Two protons and seven neutrons in the 0g9/2 shell with an attraction in J = 5 pairs alone: bounds on the lowest I = 17/2, T = 5/2 level

Two protons and seven neutrons occupy one j = 9/2 orbit, a finite basis of 20 states. In MeV,
H = −n₅,
where n_J counts the pairs of angular momentum J = 0, …, 9 (isospin 1 for even J, 0 for odd). The lowest level thus has as many J = 5 pairs as its quantum numbers permit. Bound E, the lowest of the 28 levels with total spin I = 17/2 and isospin T = 5/2.

Bounds are rounded outwards (lower ones down, upper ones up). Gaps and percentages come from the printed numbers.

⟨H⟩ depends only on the mean n_J ≥ 0, so minimizing it under any conditions that every state obeys bounds E from below. There are 9·8/2 = 36 pairs, so E ≥ 36·(−1) = −36. Written as a sum over pairs, T² fixes Y = n₀ + n₂ + n₄ + n₆ + n₈ at T(T + 1)/2 + 3·9·7/8 = 28. Likewise I² fixes X = 2 n₁ + 6 n₂ + 12 n₃ + 20 n₄ + 30 n₅ + 42 n₆ + 56 n₇ + 72 n₈ + 90 n₉ at I(I + 1) + 9·7·j(j + 1) = 323/4 + 6237/4 = 1640. These sum rules give −8.00, at n₅ = 8, n₆ = 308/15 and n₈ = 112/15.

The square of the rank-k multipole operator (k = 2, …, 9) can't be negative. Recoupled into pairs, it is G_k = 9 + 2 Σ R_k(J) n_J ≥ 0, with R_k(J) = −10(−1)^J{9/2 9/2 J; 9/2 9/2 k} (a 6j symbol). The isovector one (k ≥ 1) is G′_k = 27 + 2 (Σ_(J even) − 3 Σ_(J odd)) R_k(J) n_J ≥ 0. The SO(5) quasi-spin Casimir gives n₀ = [(9 − v)(17 − v)/4 + t(t + 1) − 35/4]/10 at seniority v and reduced isospin t. State counting allows (v, t) = (3, 3/2), (3, 1/2), (5, 5/2), (5, 3/2) and (5, 1/2), with n₀ = 8/5, 13/10, 6/5, 7/10 and 2/5, so 2/5 ≤ n₀ ≤ 8/5.

Of these 19 inequalities the minimum violates five. Each step imposes the violated one that raises the bound most. Only the closest runners-up are named, and bounds come from the unrounded minima.
1. G₅ = 9 − (858 n₀ + 338 n₁ − 247 n₂ − 387 n₃ − 17 n₄ + 339 n₅ + 104 n₆ − 376 n₇ + 204 n₈ − 36 n₉)/429 is −5.85 there. Imposing G₅ ≥ 0 gives E ≥ −7.61, at n₂ ≈ 9.49, n₅ ≈ 7.60, n₇ ≈ 0.396 and n₈ ≈ 18.51. In its place, G₂ (which was −18) would give no gain, G₆ (which was −7.8) would give no gain and G′₇ (which was −6.2) would give no gain.
2. G′₃ = 27 − (6006 n₀ − 13650 n₁ + 2093 n₂ + 1665 n₃ − 2429 n₄ + 8127 n₅ − 1120 n₆ − 4704 n₇ + 2940 n₈ + 5292 n₉)/3003 is −17.7 there. Imposing G′₃ ≥ 0 gives E ≥ −6.41, at n₂ ≈ 5.34, n₅ ≈ 6.41, n₆ ≈ 10.17, n₇ ≈ 1.59 and n₈ ≈ 12.49. In its place, G₃ (which was −9.1) would give −6.61, G₄ (which was −6.9) would give −7.00 and n₀ ≥ 2/5 would give −7.10.
3. Imposing n₀ ≥ 2/5 gives E ≥ −6.02, at n₀ = 2/5, n₂ ≈ 4.03, n₄ ≈ 7.18, n₅ ≈ 6.01, n₇ ≈ 1.99 and n₈ ≈ 16.40. In its place, G₂ (which was −3.7) would give no gain.
4. G₃ = 9 − (6006 n₀ + 4550 n₁ + 2093 n₂ − 555 n₃ − 2429 n₄ − 2709 n₅ − 1120 n₆ + 1568 n₇ + 2940 n₈ − 1764 n₉)/3003 is −0.47 there. Imposing G₃ ≥ 0 gives E ≥ −5.96, at n₀ = 2/5, n₂ ≈ 5.33, n₅ ≈ 5.96, n₆ ≈ 9.62, n₇ ≈ 2.04 and n₈ ≈ 12.65. In its place, G₄ (which was −9.4) would give no gain.
5. G₂ = 9 + (66 n₀ + 58 n₁ + 43 n₂ + 23 n₃ + n₄ − 19 n₅ − 32 n₆ − 32 n₇ − 12 n₈ + 36 n₉)/33 is −2.6 there. Imposing G₂ ≥ 0 gains nothing, but moves the minimum to n₀ = 2/5, n₂ ≈ 5.03, n₄ ≈ 2.25, n₅ ≈ 5.96, n₆ ≈ 6.57, n₇ ≈ 1.87, n₈ ≈ 13.75 and n₉ ≈ 0.172.
Now all 19 hold. The linear program's multipliers give a certificate, in which no term after the first is negative in this sector. Using Σ n_J = 36,
H = −3873/650 + (99/65) n₁ + (11/35) n₃ + (11/20) G₅ + (21/13) (n₀ − 2/5) + (11/100) G₃ + (42/65) (Y − 28) + (3/325) (X − 1640) ≥ −3873/650.
Leaving out one group at a time, the linear program falls to −7.04 without the odd-rank G_k and to −6.28 without seniority, and can spare the G′_k or the even-rank G_k.

Trial states in this sector bound E from above. One of greatest G₂, with n_J ≈ 0.92, 0.66, 4.09, 1.22, 5.56, 1.06, 6.79, 1.43, 10.63, 3.61, gives E ≤ −1.06. The best I = 17/2, T = 5/2 vector in 136 determinants (50 ms), with n_J ≈ 0.45, 0.46, 3.25, 0.66, 5.63, 2.93, 7.85, 1.55, 10.82, 2.40, gives E ≤ −2.92. The best vector's excess of 3.04 MeV over −5.96 comes from the certificate's terms (multiplier times value in the unrounded state), led by (11/20)·2.63 for G₅ (47.6%), (99/65)·0.463 for n₁ (23.2%), (11/100)·5.39 for G₃ (19.5%), (11/35)·0.660 for n₃ (6.8%) and (21/13)·0.0482 for (n₀ − 2/5) (2.6%).

For O of the form a†a†a† (T1) or a†a†a (T2), the three-body terms of O†O + OO† ≥ 0 cancel, which leaves 49 matrix conditions on the n_J, of size ≤ 10. Another minimum of the linear program violates 21, above all T2 at rank 11/2 and isospin 1/2. That one implies −64 n₀ + 90 n₁ − 10 n₂ + 50 n₃ + 34 n₄ − 30 n₅ + 18 n₆ + 47 n₇ − 20 n₈ + 11 n₉ ≥ 0, where step 5 has −245, and this cut alone gives −5.08. With all 49, a minimum (uncertified) has n_J ≈ 0.40, 0.24, 3.53, 0.65, 4.74, 3.91, 7.39, 1.75, 11.94, 1.45.
conditions | E ≥ | gap | time
sum rules | −8.00 | 385% | <1 ms
linear program | −5.96 | 230% | 3 ms
+ T1 | −5.33 | 183% | 40 ms
+ T2 | −3.92 | 76% | 0.1 s
Gaps to the upper bound are shares of the 1.32 MeV of binding below −1.60, the mean energy of all T = 5/2 states. So −3.92 ≤ E ≤ −2.92 MeV, with the lower bound from the T2 row, whose own certificate isn't printed.

Nearby spins have these numbers of levels, two lower bounds and upper bound.
I | levels | linear program | + T1, T2 | E ≤
9/2 | 30 | −6.33 | −4.29 | −3.24
11/2 | 31 | −6.27 | −4.23 | −3.17
13/2 | 32 | −6.20 | −4.14 | −3.05
15/2 | 30 | −6.11 | −4.04 | −3.00
17/2 | 28 | −5.96 | −3.92 | −2.92
19/2 | 24 | −5.79 | −3.78 | −2.74
21/2 | 21 | −5.59 | −3.63 | −2.68
23/2 | 16 | −5.38 | −3.46 | −2.52
A further trial vector, of unrestricted spin, puts the lowest T = 5/2 level at or below −3.54. Run on all 19 possible spins, listed or not, the linear program leaves I ≤ 35/2 for it, the least bound among the rest being −3.38 at I = 37/2. Adding T1 and T2 leaves I ≤ 21/2, the least bound among the rest being −3.46 at I = 23/2.